Contact forces on a line: energy bounds for AAAABBB with masses 1 : 3

Particles on a continuous line, at zero total momentum, have H = Σpᵢ²/2mᵢ − Σgᵢⱼ δ(xᵢ − xⱼ), with ħ = 1, masses m_A = 1 and m_B = 3, and couplings g_AA = 1, g_AB = 4 and g_BB = 0. Like particles are bosons. Bound the bottom E of the spectrum of AAAABBB, and test its stability.

Bounds given as decimals are rounded outwards (lower ones down, upper ones up), and decimal values of ε down. Percentages come from the printed numbers.

Pairs. If the kinetic energy is shared out as Σaᵢⱼpᵢⱼ², with pᵢⱼ conjugate to xᵢ − xⱼ, each attractive pair contributes at least −g²/4a. With μ the reduced mass, the naive a = 1/(12μ) drops the pairs' overall motion, and Hall and Post's a = (mᵢ + mⱼ)/(2μΣm) does not. Their optimized version also mixes spectators' momenta into each pᵢⱼ (particles are numbered alphabetically). Percentages are gaps to the best upper bound, relative to its size.
The attractive pairs AA and AB get a = (1/6, 1/9) and E ≥ 6 × (−3/2) + 12 × (−36) = −441 (203%), or a = (2/13, 8/39) and E ≥ 6 × (−13/8) + 12 × (−39/2) = −975/4 (67%). With p₁₂ = (p₁ − p₂)/2 and p₁₅ = (p₁ − p₅)/2 − (43/224)(p₂ + p₃ + p₄) − (27/224)(p₆ + p₇), the shares can be a = (0.08441, 0.2893), rounded down, and E ≥ −183.7 (26%).

Orderings. Cut space into the orderings of the particles, and split each contact's g into shares y and y′ for the two orderings that meet there. In one ordering, give the particles numbers u that step up by y from left to right. Completing the squares |∂ᵢΨ + 2mᵢuᵢΨ|², with Σmu shifted to 0, absorbs those shares and leaves the energy ε = −2[Σmu² − (Σmu)²/Σm], so E ≥ min ε. One choice is y = g/2. Another is Barta's, 2mᵢuᵢ = −∂ᵢ ln ψ for ψ = exp(−Σκᵢⱼ|xᵢ − xⱼ|) with κ = μg, and then ε is ψ's local energy. Mirror images are counted together.
Here κ = 1/2 (AA), 3 (AB) and 0 (BB).
ordering | ε for y = g/2 | 2mu from ψ | its ε
AAAABBB | −577/13 | −21/2, −19/2, −17/2, −15/2, 12, 12, 12 | −473/2
AAABABB | −2416/13 | −21/2, −19/2, −17/2, 6, −3/2, 12, 12 | −383/2
AAABBAB | −136 | −21/2, −19/2, −17/2, 6, 6, 9/2, 12 | −365/2
AAABBBA | −544/13 | −21/2, −19/2, −17/2, 6, 6, 6, 21/2 | −419/2
AABAABB | −2234/13 | −21/2, −19/2, 0, −5/2, −3/2, 12, 12 | −305/2
AABABAB | −4426/13 | −21/2, −19/2, 0, −5/2, 6, 9/2, 12 | −287/2
AABABBA | −2290/13 | −21/2, −19/2, 0, −5/2, 6, 6, 21/2 | −341/2
AABBAAB | −1748/13 | −21/2, −19/2, 0, 0, 7/2, 9/2, 12 | −281/2
AABBABA | −2074/13 | −21/2, −19/2, 0, 0, 7/2, 6, 21/2 | −335/2
AABBBAA | −41 | −21/2, −19/2, 0, 0, 0, 19/2, 21/2 | −401/2
ABAAABB | −1984/13 | −21/2, −6, −7/2, −5/2, −3/2, 12, 12 | −239/2
ABAABAB | −4076/13 | −21/2, −6, −7/2, −5/2, 6, 9/2, 12 | −221/2
ABAABBA | −2036/13 | −21/2, −6, −7/2, −5/2, 6, 6, 21/2 | −275/2
ABABAAB | −4126/13 | −21/2, −6, −7/2, 0, 7/2, 9/2, 12 | −215/2
ABABABA | −352 | −21/2, −6, −7/2, 0, 7/2, 6, 21/2 | −269/2
ABBAAAB | −1714/13 | −21/2, −6, −6, 5/2, 7/2, 9/2, 12 | −221/2
BAAAABB | −1666/13 | −12, −9/2, −7/2, −5/2, −3/2, 12, 12 | −185/2
BAAABAB | −3658/13 | −12, −9/2, −7/2, −5/2, 6, 9/2, 12 | −167/2
BAABAAB | −284 | −12, −9/2, −7/2, 0, 7/2, 9/2, 12 | −161/2
Halving is limited by ABABABA, where u = (0, 2, 4, 6, 8, 10, 12) and E ≥ −2[644 − 78²/13] = −352 (142%). Barta's choice is limited by AAAABBB, and gives E ≥ −473/2 (62%).

Best shares. Maximizing min ε, with y + y′ ≥ g at each contact, is a convex problem, whose solution is rounded here. The last column compares its multipliers with the orderings' probabilities in the best one-term trial state, each rounded so that they add up to 1.
ordering | y | ε | probability
AAAABBB | 0.5, 0.5, 0.5, 4.38, 0, 0 | −148.3 | 0.037 / 0.026
AAABABB | 0.5, 0.5, 3.74, −0.38, 2.2, 0 | −148.2 | 0.045 / 0.035
AAABBAB | 0.5, 0.5, 4, 0, 1.8, 0.2 | −148.0 | 0.056 / 0.048
AAABBBA | 0.5, 0.5, 4.24, 0, 0, 3.8 | −148.0 | 0.089 / 0.074
AABAABB | 0.5, 3.21, 0.26, 0.5, 2.49, 0 | −147.8 | 0.045 / 0.041
AABABAB | 0.5, 3.41, 0, 1.73, 1.51, 0.36 | −148.8 | 0.058 / 0.056
AABABBA | 0.5, 3.58, −0.24, 2.07, 0, 3.64 | −147.9 | 0.096 / 0.087
AABBAAB | 0.5, 3.66, 0, 2.27, 0.5, 0.63 | −148.0 | 0.059 / 0.064
AABBABA | 0.5, 3.85, 0, 1.93, −0.05, 3.37 | −148.0 | 0.103 / 0.099
AABBBAA | 0.5, 4.05, 0, 0, 4.05, 0.5 | −148.5 | 0.057 / 0.052
ABAAABB | 2.77, 0.79, 0.5, 0.5, 2.72, 0 | −148.5 | 0.036 / 0.039
ABAABAB | 2.91, 0.59, 0.5, 2.03, 1.28, 0.51 | −147.5 | 0.046 / 0.054
ABAABBA | 3.05, 0.42, 0.5, 2.38, 0, 3.49 | −148.4 | 0.081 / 0.083
ABABAAB | 3.08, 0.34, 1.36, 1.97, 0.5, 0.76 | −148.1 | 0.049 / 0.061
ABABABA | 3.24, 0.15, 1.62, 1.62, 0.15, 3.24 | −148.5 | 0.045 / 0.047
ABBAAAB | 3.33, 0, 2.64, 0.5, 0.5, 0.95 | −148.1 | 0.043 / 0.054
BAAAABB | 1.23, 0.5, 0.5, 0.5, 2.92, 0 | −147.9 | 0.018 / 0.025
BAAABAB | 1.09, 0.5, 0.5, 2.29, 1.08, 0.67 | −148.1 | 0.024 / 0.035
BAABAAB | 0.92, 0.5, 1.71, 1.71, 0.5, 0.92 | −148.8 | 0.013 / 0.020
So E ≥ −148.8, and with six decimals in y, E ≥ −148.1 (1.7%, 0.2 s).

Upper bounds. The state exp(−Σ c × gap between neighbours) is continuous if each rate c depends only on the two groups that the gap separates, and an ordering then has weight Π1/c, as does its mirror image.
Barta's ψ has c = 21/2 (A|AAABBB), 12 (B|AAAABB), 20 (AA|AABBB), 33/2 (AB|AAABB), 24 (BB|AAAAB), 57/2 (AAA|ABBB), 20 (AAB|AABB), 45/2 (ABB|AAAB) and 36 (BBB|AAAA), and the weighted mean of its ε gives E ≤ −139.0. Rates (9.7, 15, 18, 19, 26, 26, 22, 25, 33) give −144.6, and a sum of six such terms gives −145.6 (14 s).

Result. The same method bounds the fragments, whose energies are the break-up thresholds. For the whole cluster, −148.1 ≤ E ≤ −145.6. The thresholds obey E(AAABBB) ≥ −99.6, E(AAAABB) ≥ −86.6, E(AAABB) + E(AB) ≥ −64.0 and E(AABBB) + E(AA) ≥ −58.4, and the rest are no lower than the last, so AAAABBB is stable by at least 46.